A wire with two sharp bends

A hard-walled strip of width 1 has mitred corners. Its centre line comes from infinity, turns 105° left at A, runs 3.5, turns 45° left at B, and goes on for ever. Bound the eigenvalues λₙ of −∇² below the continuum's edge π².

Bounds are rounded outwards (lower ones down, upper ones up). Gaps and binding energies come from the printed numbers.

Let the two leads start 1/4 beyond the first and last inner corners. Cut each lead off. A hard wall at the cut raises the levels. A Robin wall with the coefficient κ = √(t − ε), where t is that lead's threshold, can only lower any level that lies below the energy ε. With ε at the edge, finite elements (Lehmann–Goerisch from below, Ritz from above) bracket the count:

lead kept, in widths | Robin levels ≥ | hard levels ≤ | count | time
0 | 8.174, 9.804, 11.59 | 9.474, 10.96 | 1 to 2 | 0.6 s
1/2 | 8.482, 9.824, 11.19 | 8.868, 10.48 | 1 to 2 | 0.3 s
3/2 | 8.621, 9.840, 10.54 | 8.667, 10.13 | 1 to 2 | 0.3 s

Putting ε at each level gives the lower bounds below, and trial tails that decay at the rate κ give the upper ones. Binding is the edge minus the upper bound.

n | κ | lower | upper | binding/edge | gap/binding
1 | 1.106 | 8.6423 | 8.6448 | 12.4% | 0.20%
2 | 0.0754 | 9.863839 | 9.863907 | 0.058% | 1.2%

So exactly two levels lie below the edge, and the hard walls miss one. By the same method, a lone bend has its lowest level in [9.8208, 9.8210] at 45° and [8.6429, 8.6454] at 105°. So by the upper bounds λ₁ binds 1.00 times as strongly as the sharpest bend alone. The table gives the trial probabilities (uncertified).

n | AB | both ends
1 | 50.0% | 50.0%
2 | 12.0% | 88.0%